Lower bounds from spin-reflection positivity for octalene in the extended Hubbard model

The molecule is C₁₄H₁₂, with the SMILES C1=CC=CC2=C(C=C1)C=CC=CC=C2. Its 14 carbons, numbered in that order, have one π orbital each, and the 15 bonds are 1–2–…–8, 9–10–11–12–13–14, 1–8, 5–14 and 6–9. The Hamiltonian is H = −t Σ hᵢⱼ + U Σ nᵢ↑nᵢ↓ + V Σ (nᵢ − 1)(nⱼ − 1), where hᵢⱼ = Σσ (c†ᵢσ cⱼσ + h.c.) hops along a bond. Here t = 1, U = 8 and V = 1 on the bonds, so energies are in units of t.

E(M) is the lowest energy of this finite lattice model with 14 π electrons and Sᶻ = M, that is, with total spin at least M. We certify these energies and the spin gap.

Bounds are rounded outwards (lower ones down, upper ones up), unless marked ≈. Differences and percentages come from the printed numbers.

Atoms 1, 3, 5, 7, 9, 11 and 13 form one sublattice, against seven in the other, and we start from half the difference, M = 0. Exchange particles and holes for the down spins, with a sign on one sublattice. A state becomes a 3432×3432 matrix W, indexed by the occupations a of seven up electrons and b of seven down holes. H acts as L(W) = TW + WT + D∘W, where T is the spinless hopping, ∘ multiplies entries, and D(a, b) = ½Σᵢⱼ Vᵢⱼ(aᵢ − bᵢ)(aⱼ − bⱼ) with Vᵢᵢ = 8. Moving one electron from atom 1 to 2 costs D = 8 − 1 = 7. The matrix V has no eigenvalue below 5.73, so the cross term −a·Vb is minus a Gram matrix.

Replacing a Hermitian W by |W| can't raise that term and changes no other, so some lowest state has W₀ ⪰ 0 (Lieb). If W ≻ 0 and L(W) ⪰ eW, then E(0) tr(W₀W) = tr(W₀L(W)) ≥ e tr(W₀W). This matrix form of Barta's bound needs only 3432×3432 factorizations for 11,778,624 amplitudes. The Hückel levels are ±2.263, ±1.802, ±1.596, ±1.516, ±1.247, ±0.445 and ±0.183. W = 1 has L(W) = 2T, so the lowest seven give e ≈ 2×(−9.052) = −18.104. The best determinant found gives −4.16850 and a converged Lanczos vector −5.39555. Errors below are measured from the latter, as shares of the correlation energy between the two, 1.22705.

The matrix exp(−βT) is a projected spin-density-wave state, and multiplying its entries by exp(−gD), a Jastrow factor, keeps it positive. With tr W² = 1 and δ = 10⁻⁷ added to the diagonal, the largest e and the Rayleigh quotient bracket E(0) (a dash is below −100):

β | g = 0 | g = 0.1 | g = 0.2
0.3 | [−12.8, −4.45] | [−10.4, −3.5] | [−13.8, −2.0]
0.5 | [−57, −3.2] | [−7.2, −4.57] | [−11.6, −3.1]
1.5 | [–, 4.4] | [−22, −3.8] | [−10.6, −4.81]

The best lower bound here, at β = 0.5 and g = 0.1, errs by 147%, and the best upper bound, at β = 1.5 and g = 0.2, by 48%. Lanczos vectors grown from W = 1 needn't be positive, so δ is tuned for their lower bounds.

steps | least eigenvalue of W | δ | E(0) ≥ | error | E(0) ≤ | error
8 | −0.008 | 0.1 | −10.92 | 450% | −5.100 | 24%
16 | −0.002 | 0.03 | −11.89 | 529% | −5.365 | 2.5%
32 | −6×10⁻⁵ | 10⁻⁴ | −9.03 | 296% | −5.39547 | 0.0065%

After 147 Lanczos steps, W's eigenvalues begin 0.341, 0.334, 0.194, 0.186 and 0.137, and four of the 3432 are below 10⁻⁷. With δ = 10⁻¹⁰ it proves −5.39557 ≤ E(0) ≤ −5.39555, in 490 s. Other sectors go the same way.

M | size of W | free electrons | E(M) ≥ | E(M) ≤ | E(M) − E(M − 1)
0 | 3432 | −18.104 | −5.3956 | −5.3955 | –
1 | 3003 | −17.738 | −5.2092 | −5.2091 | [0.1863, 0.1865]
2 | 2002 | −16.848 | −4.8017 | −4.8016 | [0.4074, 0.4076]
3 | 1001 | −14.354 | −4.1025 | −4.1024 | [0.6991, 0.6993]
4 | 364 | −11.322 | −3.2731 | −3.2730 | [0.8293, 0.8295]
5 | 91 | −8.130 | −2.2952 | −2.2951 | [0.9778, 0.9780]
6 | 14 | −4.526 | −1.2753 | −1.2752 | [1.0198, 1.0200]
7 | 1 | 0.000 | 0.0000 | 0.0000 | [1.2752, 1.2753]

So the ground state is a singlet, and the lowest state of higher spin is 0.1863 to 0.1865 above it, against 0.366 for free electrons.